What does it cost to align the spins of Tc³⁺?

The technetium ion Tc³⁺ has 40 electrons and a fixed nucleus, with H = Σᵢ(−½∇ᵢ² − 43/rᵢ) + W (continuum, nonrelativistic, atomic units), where W sums 1/rᵢⱼ over 780 pairs. Bound the lowest energy E(S) at total spin S = 0, 3, 6, 9, 12, 15, 19 and 20, and compare it with the ground state's, E₀.

Bounds, including those on the percentage cost of full polarization, are rounded outwards (lower ones down, upper ones up). Gaps and percentages come from the printed numbers.

The Hartree–Fock determinant [Kr] 4d⁴ ⁵D gives E₀ ≤ −4203. A multiplet of spin S or more has a component with 20 + S electrons up and 20 − S down, which fill levels separately. Without W, shell n holds n² of each at −924.5/n²:

S | up, by shell | down, by shell | Σ 1/(2n²) | E(S) ≥
0 | 1 + 4 + 9 + 6 | 1 + 4 + 9 + 6 | 27/8 | −6241
3 | 1 + 4 + 9 + 9 | 1 + 4 + 9 + 3 | 27/8 | −6241
6 | 1 + 4 + 9 + 12 | 1 + 4 + 9 | 27/8 | −6241
9 | 1 + 4 + 9 + 15 | 1 + 4 + 6 | 317/96 | −6106
12 | 1 + 4 + 9 + 16 + 2 | 1 + 4 + 3 | 481/150 | −5930
15 | 1 + 4 + 9 + 16 + 5 | 1 + 4 | 31/10 | −5732
19 | 1 + 4 + 9 + 16 + 9 | 1 | 67/25 | −4956
20 | 1 + 4 + 9 + 16 + 10 | 0 | 11/5 | −4068

This already excludes S = 20 for the ground state. Smearing the 40 electrons to Gaussians of width s lowers their repulsion, and their difference from a screening charge (charges q shaped like exp(−r²/a²)) has a positive Coulomb energy. Dropping that square gives Onsager's inequality W ≥ Σᵢu(rᵢ) − D, with u(r) = maxₛ[Σq erf(r/√(a² + s²))/r − 1/(√(2π)s)] and D = ΣΣqq′/√(π(a² + a′²)). That leaves independent electrons, whose lowest levels we add up. In −½∇² − 43/r + u with no condition on the spin, (q, a) = (1.9, 0.036), (6.5, 0.11), (17.2, 0.32), (14.1, 0.99) gives D ≤ 1647.26 and, per electron, the lower bounds 1s² −761.22, 2s² −110.21, 2p⁶ −102.81, 3s² −21.14, 3p⁶ −18.11, 3d¹⁰ −12.35, 4s² −4.39, 4p⁶ −3.44, 4d⁴ −1.88, so E₀ ≥ −2671.10 − 1647.26 ≥ −4319.

Refitting the screening for each S, and taking a determinant of that spin, brackets each excitation energy:

S | determinant | E(S) ≤ | E(S) ≥ | E(S) − E₀
0 | [Kr] 4d⁴ | −4202 | −4319 | 0 to 117
3 | [Ar] 3d¹⁰ 4s² 4p⁵ 4d⁵ | −4201 | −4317 | 0 to 118
6 | [Ar] 3d¹⁰ 4s 4p³ 4d⁵ 5s 5p² | −4195 | −4309 | 0 to 124
9 | [Ar] 3d⁷ 4s 4p³ 4d⁵ 4f² 5s 5p³ | −4159 | −4268 | 0 to 160
12 | [Ne] 3s² 3p⁵ 3d⁵ 4s 4p³ 4d⁵ 4f⁵ 5s 5p³ | −4111 | −4214 | 0 to 208
15 | [Ne] 3s 3p³ 3d⁵ 4s 4p³ 4d⁵ 4f⁷ 5s 5p³ 5d | −4044 | −4140 | 63 to 275
19 | 1s² 2s 2p³ 3s 3p³ 3d⁵ 4s 4p³ 4d⁵ 4f⁷ 5s 5p³ 5d⁵ | −3573 | −3644 | 559 to 746
20 | 1s 2s 2p³ 3s 3p³ 3d⁵ 4s 4p³ 4d⁵ 4f⁷ 5s 5p³ 5d⁵ 6s | −2781 | −2836 | 1367 to 1538

Here are the certificates for four of these rows. For S = 12, (q, a) = (2.1, 0.037), (7.5, 0.12), (13.2, 0.35), (16.5, 1.1) and D ≤ 1438.84 (the unrounded sum of self-energies near 47.5, 187, 199, 98.7 and cross terms near 142, 88.9, 35.5, 302, 126, 213). For S = 15, (q, a) = (2.3, 0.04), (8.3, 0.13), (11.4, 0.4), (17.1, 1.1) and D ≤ 1358.49 (the unrounded sum of self-energies near 52.8, 211, 130, 106 and cross terms near 158, 73.6, 40.3, 254, 145, 188). For S = 19, (q, a) = (2.6, 0.044), (7, 0.17), (16.1, 0.53), (13.9, 1.4) and D ≤ 1136.35 (the unrounded sum of self-energies near 61.3, 115, 195, 55.1 and cross terms near 117, 88.8, 29.1, 228, 77.9, 169). For S = 20, (q, a) = (2.3, 0.063), (7.6, 0.2), (17.2, 0.57), (12.7, 1.6) and D ≤ 1045.32 (the unrounded sum of self-energies near 33.5, 115, 207, 40.2 and cross terms near 94.1, 77.8, 20.6, 244, 67.5, 145). Lower bounds on the filled levels:

subshell | S = 12 | S = 15 | S = 19 | S = 20
1s | 1↑ 1↓ −770.37 | 1↑ 1↓ −775.71 | 1↑ 1↓ −799.68 | 1↑ −818.05
2s | 1↑ 1↓ −119.03 | 1↑ 1↓ −122.96 | 1↑ −137.03 | 1↑ −143.25
2p | 3↑ 3↓ −111.80 | 3↑ 3↓ −115.88 | 3↑ −131.79 | 3↑ −139.35
3s | 1↑ 1↓ −27.01 | 1↑ −29.32 | 1↑ −34.60 | 1↑ −36.63
3p | 3↑ 2↓ −24.12 | 3↑ −26.52 | 3↑ −32.23 | 3↑ −34.51
3d | 5↑ −18.83 | 5↑ −21.46 | 5↑ −27.96 | 5↑ −30.30
4s | 1↑ −6.61 | 1↑ −7.38 | 1↑ −9.04 | 1↑ −9.82
4p | 3↑ −5.54 | 3↑ −6.29 | 3↑ −7.99 | 3↑ −8.82
4d | 5↑ −3.69 | 5↑ −4.40 | 5↑ −6.09 | 5↑ −6.87
4f | 5↑ −1.58 | 7↑ −2.18 | 7↑ −3.52 | 7↑ −4.15
5s | 1↑ −1.92 | 1↑ −2.14 | 1↑ −2.50 | 1↑ −2.77
5p | 3↑ −1.61 | 3↑ −1.80 | 3↑ −2.12 | 3↑ −2.38
5d | empty | 1↑ −1.27 | 5↑ −1.47 | 5↑ −1.67
6s | empty | empty | empty | 1↑ −1.03

So E(12) ≥ −2774.70 − 1438.84 ≥ −4214, E(15) ≥ −2781.12 − 1358.49 ≥ −4140, E(19) ≥ −2507.16 − 1136.35 ≥ −3644 and E(20) ≥ −1789.98 − 1045.32 ≥ −2836. As −4140 > −4203, every ground state of Tc³⁺ has S ≤ 14. S = 12 is not excluded: its determinant is 92 above the best one, but its gap is 103. Between neighbouring rows the bounds prove E(15) < E(19) and E(19) < E(20).

Each gap, split by evaluating the steps in the determinant, against its exchange energy X (uncertified):

S | gap | smearing loss | dropped square | the rest | X | gap/X
0 | 117 | 50 | 64 | 3 | 123 | 0.95
3 | 116 | 50 | 64 | 2 | 124 | 0.94
6 | 114 | 49 | 63 | 2 | 123 | 0.93
9 | 109 | 47 | 60 | 2 | 120 | 0.91
12 | 103 | 44 | 57 | 2 | 118 | 0.87
15 | 96 | 41 | 53 | 2 | 118 | 0.81
19 | 71 | 29 | 40 | 2 | 108 | 0.66
20 | 55 | 20 | 34 | 1 | 98.0 | 0.56

From S = 0 to 20 the antiparallel pairs, which no Fermi hole keeps apart, go from 400 to 0, and the smearing loss from 41% to 20% of X. Full polarization costs between 32.5% and 35.7% of the total binding energy.